Bazley against Temple for masses 2, 1 and 200 and charges −1/2, −1 and 3

In the 3D continuum (ħ = 1), three particles with masses 2, 1 and 200 and charges −1/2, −1 and 3 have
H = p₁²/4 + p₂²/2 + p₃²/400 + 1/(2r₁₂) − 3/(2r₁₃) − 3/r₂₃.
E is the bottom of the spectrum at zero total momentum.

Final and intermediate bounds are rounded outwards (lower ones down, upper ones up), with the masses around a fixed centre rounded up. Gaps come from the printed bounds.

1. Bazley's projection. Dropping p₃²/400 leaves the masses 2 and 1 around a fixed centre. Without 1/(2r₁₂) the ground state is exp(−3r₁₃ − 3r₂₃), at −9/4 − 9/2 = −27/4, and the next level is 27/16 higher. That alone gives E ≥ −6.75. The bare ground state has ⟨r₁₂⟩ = 35/(16·3) = 35/48, so by Cauchy–Schwarz 1/(2r₁₂) is at least (1/2)/(35/48) times its projector. That lifts this one state and leaves the next level where it is.
E ≥ −27/4 + min((1/2)/(35/48), 27/16) = −849/140 ≥ −6.0643. It also shows that H's second level is at least −5.0625.

2. Unscreened exponents. For ψ = exp(−2.97r₁₃ − 2.99r₂₃),
Hψ/ψ = −6.7196775 − 0.00015/r₁₃ + 0.00495/r₂₃ + 1/(2r₁₂) − 0.0444015·cos θ, with θ the angle at 3.
1/r₁₃ has mean and standard deviation 2.97, and 1/r₂₃ has 2.99; cos θ has mean 0 and variance 1/3. These are independent. Particle 2's cloud has the potential 1/r − (2.99 + 1/r)e^(−5.98r), and ⟨1/r₁₂²⟩ = ∫k dk/((1 + k²/35.2836)(1 + k²/35.7604))².
⟨1/r₁₂⟩ = 2.97·2.99·(2.97² + 3·2.97·2.99 + 2.99²)/5.96³ ≈ 1.862475
⟨1/r₁₂²⟩ = 2·8.8803²·17.761/0.1192² − 8·8.8803⁴·ln(2.99/2.97)/0.1192³ ≈ 5.920120, so Var(1/r₁₂) ≈ 2.4513
⟨1/(r₁₂r₁₃)⟩ = 2.97²·2.99·8.95/5.96² ≈ 6.645300, so their covariance is about 1.1137
⟨1/(r₁₂r₂₃)⟩ = 2.99²·2.97·8.93/5.96² ≈ 6.675100, so their covariance is about 1.1063
⟨cos θ/r₁₂⟩ = 8.8803²/5.96³ ≈ 0.37249
H's mean is −6.7196775 − 0.00015·2.97 + 0.00495·2.99 + (1/2)·1.862475, between −5.7741 and −5.7740, so E ≤ −5.7740. Its variance, about (0.00015·2.97)² + (0.00495·2.99)² + 0.0444015²/3 + (1/4)·2.4513 − 0.00015·1.1137 + 0.00495·1.1063 − 0.0444015·0.37249, is at most 0.6025.
Temple's inequality, mean − variance/(second level − mean), gives E ≥ −5.7741 − 0.6025/(5.7740 − 5.0625) ≥ −6.6210.

3. Screened exponents. For ψ = exp(−2.6r₁₃ − 2.8r₂₃),
Hψ/ψ = −5.6465 − 0.187/r₁₃ − 0.186/r₂₃ + 1/(2r₁₂) − 0.0364·cos θ.
1/r₁₃ has mean and standard deviation 2.6, and 1/r₂₃ has 2.8.
⟨1/r₁₂⟩ = 2.6·2.8·(2.6² + 3·2.6·2.8 + 2.8²)/5.4³ ≈ 1.684723
⟨1/r₁₂²⟩ = 2·7.28²·14.6/1.08² − 8·7.28⁴·ln(2.8/2.6)/1.08³ ≈ 4.845346, so Var(1/r₁₂) ≈ 2.0071
⟨1/(r₁₂r₁₃)⟩ = 2.6²·2.8·8.2/5.4² ≈ 5.322689, so their covariance is about 0.94241
⟨1/(r₁₂r₂₃)⟩ = 2.8²·2.6·8/5.4² ≈ 5.592318, so their covariance is about 0.87509
⟨cos θ/r₁₂⟩ = 7.28²/5.4³ ≈ 0.33657
H's mean is −5.6465 − 0.187·2.6 − 0.186·2.8 + (1/2)·1.684723, between −5.8112 and −5.8111, so E ≤ −5.8111. Its variance, about (0.187·2.6)² + (0.186·2.8)² + 0.0364²/3 + (1/4)·2.0071 − 0.187·0.94241 − 0.186·0.87509 − 0.0364·0.33657, is at most 0.6586.
Temple's inequality gives E ≥ −5.8112 − 0.6586/(5.8111 − 5.0625) ≥ −6.6910.

4. Retuned exponents, aimed at Temple's bound. For ψ = exp(−2.8r₁₃ − 2.92r₂₃),
Hψ/ψ = −6.264116 − 0.086/r₁₃ − 0.0654/r₂₃ + 1/(2r₁₂) − 0.04088·cos θ.
1/r₁₃ has mean and standard deviation 2.8, and 1/r₂₃ has 2.92.
⟨1/r₁₂⟩ = 2.8·2.92·(2.8² + 3·2.8·2.92 + 2.92²)/5.72³ ≈ 1.78656
⟨1/r₁₂²⟩ = 2·8.176²·16.3664/0.6864² − 8·8.176⁴·ln(2.92/2.8)/0.6864³ ≈ 5.44779, so Var(1/r₁₂) ≈ 2.2560
⟨1/(r₁₂r₁₃)⟩ = 2.8²·2.92·8.64/5.72² ≈ 6.04534, so their covariance is about 1.0430
⟨1/(r₁₂r₂₃)⟩ = 2.92²·2.8·8.52/5.72² ≈ 6.21686, so their covariance is about 1.0001
⟨cos θ/r₁₂⟩ = 8.176²/5.72³ ≈ 0.35719
H's mean is −6.264116 − 0.086·2.8 − 0.0654·2.92 + (1/2)·1.78656, between −5.8027 and −5.8026, so E ≤ −5.8026. Its variance, about (0.086·2.8)² + (0.0654·2.92)² + 0.04088²/3 + (1/4)·2.2560 − 0.086·1.0430 − 0.0654·1.0001 − 0.04088·0.35719, is at most 0.4894.
Temple's inequality gives E ≥ −5.8027 − 0.4894/(5.8026 − 5.0625) ≥ −6.4640.

Result: −6.0643 ≤ E ≤ −5.8111. Relative to the trial state's total binding, 5.8111, the gaps are 16.2% (no repulsion), 4.4% (Bazley), 13.9% (Temple, unscreened exponents), 15.1% (Temple, screened exponents) and 11.2% (Temple, retuned exponents). A large basis gives −5.8313 (uncertified), 0.233 above the lower bound and 0.0202 below the upper. By Eckart's inequality, the ground state's weight in exp(−2.6r₁₃ − 2.8r₂₃) is at least (5.8111 − 5.0625)/(6.0643 − 5.0625) ≥ 0.74.

Second case. Three particles with masses 2, 1 and 200 and charges −3/4, −1 and 3 have
H = p₁²/4 + p₂²/2 + p₃²/400 + 3/(4r₁₂) − 9/(4r₁₃) − 3/r₂₃.

1. Bazley's projection. Since p₃² = (p₁ + p₂)² = p₁²/2 − p₂² + 2((1/2)p₁ + p₂)², the kinetic energy is at least that of masses 2.00 and 1.01 around a fixed centre. Without 3/(4r₁₂) the ground state is exp(−9r₁₃/2 − 3.03r₂₃), at −81/16 − 4.545 = −9.6075, and the next level is 3.40875 higher. That alone gives E ≥ −9.608. The bare ground state has ⟨r₁₂⟩ = 3/9 + 3/6.06 − (3·(9/2)² + 7·(9/2)·3.03 + 3·3.03²)/(2·7.53³) ≤ 0.6133, so by Cauchy–Schwarz 3/(4r₁₂) is at least (3/4)/0.6133 times its projector.
E ≥ −9.6075 + min((3/4)/0.6133, 3.40875) ≥ −8.385. It also shows that H's second level is at least −6.199.

2. Unscreened exponents. For ψ = exp(−4.46r₁₃ − 2.99r₂₃),
Hψ/ψ = −9.51502925 + 0.0023/r₁₃ + 0.00495/r₂₃ + 3/(4r₁₂) − 0.066677·cos θ, with θ the angle at 3.
1/r₁₃ has mean and standard deviation 4.46, and 1/r₂₃ has 2.99; cos θ has mean 0 and variance 1/3. These are independent. Particle 2's cloud has the potential 1/r − (2.99 + 1/r)e^(−5.98r), and ⟨1/r₁₂²⟩ = ∫k dk/((1 + k²/79.5664)(1 + k²/35.7604))².
⟨1/r₁₂⟩ = 4.46·2.99·(4.46² + 3·4.46·2.99 + 2.99²)/7.45³ ≈ 2.22006
⟨1/r₁₂²⟩ = 2·13.3354²·28.8317/10.9515² − 8·13.3354⁴·ln(4.46/2.99)/10.9515³ ≈ 8.47723, so Var(1/r₁₂) ≈ 3.5486
⟨1/(r₁₂r₁₃)⟩ = 4.46²·2.99·10.44/7.45² ≈ 11.1874, so their covariance is about 1.2859
⟨1/(r₁₂r₂₃)⟩ = 2.99²·4.46·11.91/7.45² ≈ 8.55611, so their covariance is about 1.9181
⟨cos θ/r₁₂⟩ = 13.3354²/7.45³ ≈ 0.43007
H's mean is −9.51502925 + 0.0023·4.46 + 0.00495·2.99 + (3/4)·2.22006, between −7.825 and −7.824, so E ≤ −7.824. Its variance, about (0.0023·4.46)² + (0.00495·2.99)² + 0.066677²/3 + (9/16)·3.5486 + 0.00345·1.2859 + 0.007425·1.9181 − 0.1000155·0.43007, is at most 1.974.
Temple's inequality, mean − variance/(second level − mean), gives E ≥ −7.825 − 1.974/(7.824 − 6.199) ≥ −9.040.

3. Screened exponents. For ψ = exp(−4.2r₁₃ − 2.6r₂₃),
Hψ/ψ = −7.851 − 0.129/r₁₃ − 0.387/r₂₃ + 3/(4r₁₂) − 0.0546·cos θ.
1/r₁₃ has mean and standard deviation 4.2, and 1/r₂₃ has 2.6.
⟨1/r₁₂⟩ = 4.2·2.6·(4.2² + 3·4.2·2.6 + 2.6²)/6.8³ ≈ 1.985126
⟨1/r₁₂²⟩ = 2·10.92²·24.4/10.88² − 8·10.92⁴·ln(4.2/2.6)/10.88³ ≈ 6.800195, so Var(1/r₁₂) ≈ 2.8595
⟨1/(r₁₂r₁₃)⟩ = 4.2²·2.6·9.4/6.8² ≈ 9.323564, so their covariance is about 0.98603
⟨1/(r₁₂r₂₃)⟩ = 2.6²·4.2·11/6.8² ≈ 6.754152, so their covariance is about 1.5928
⟨cos θ/r₁₂⟩ = 10.92²/6.8³ ≈ 0.37924
H's mean is −7.851 − 0.129·4.2 − 0.387·2.6 + (3/4)·1.985126, between −7.911 and −7.910, so E ≤ −7.910. Its variance, about (0.129·4.2)² + (0.387·2.6)² + 0.0546²/3 + (9/16)·2.8595 − 0.1935·0.98603 − 0.5805·1.5928 − 0.0819·0.37924, is at most 1.769.
Temple's inequality gives E ≥ −7.911 − 1.769/(7.910 − 6.199) ≥ −8.945.

4. Retuned exponents, aimed at Temple's bound. For ψ = exp(−4.36r₁₃ − 2.8r₂₃),
Hψ/ψ = −8.739524 − 0.0482/r₁₃ − 0.186/r₂₃ + 3/(4r₁₂) − 0.06104·cos θ.
1/r₁₃ has mean and standard deviation 4.36, and 1/r₂₃ has 2.8.
⟨1/r₁₂⟩ = 4.36·2.8·(4.36² + 3·4.36·2.8 + 2.8²)/7.16³ ≈ 2.111050
⟨1/r₁₂²⟩ = 2·12.208²·26.8496/11.1696² − 8·12.208⁴·ln(4.36/2.8)/11.1696³ ≈ 7.678212, so Var(1/r₁₂) ≈ 3.2217
⟨1/(r₁₂r₁₃)⟩ = 4.36²·2.8·9.96/7.16² ≈ 10.34104, so their covariance is about 1.1369
⟨1/(r₁₂r₂₃)⟩ = 2.8²·4.36·11.52/7.16² ≈ 7.681198, so their covariance is about 1.7703
⟨cos θ/r₁₂⟩ = 12.208²/7.16³ ≈ 0.40602
H's mean is −8.739524 − 0.0482·4.36 − 0.186·2.8 + (3/4)·2.111050, between −7.888 and −7.887, so E ≤ −7.887. Its variance, about (0.0482·4.36)² + (0.186·2.8)² + 0.06104²/3 + (9/16)·3.2217 − 0.0723·1.1369 − 0.279·1.7703 − 0.09156·0.40602, is at most 1.516.
Temple's inequality gives E ≥ −7.888 − 1.516/(7.887 − 6.199) ≥ −8.787.

Result: −8.385 ≤ E ≤ −7.910. Relative to the trial state's total binding, 7.910, the gaps are 21.5% (no repulsion), 6.0% (Bazley), 14.3% (Temple, unscreened exponents), 13.1% (Temple, screened exponents) and 11.1% (Temple, retuned exponents). A large basis gives −7.947 (uncertified). By Eckart's inequality, the ground state's weight in exp(−4.2r₁₃ − 2.6r₂₃) is at least (7.910 − 6.199)/(8.385 − 6.199) ≥ 0.78.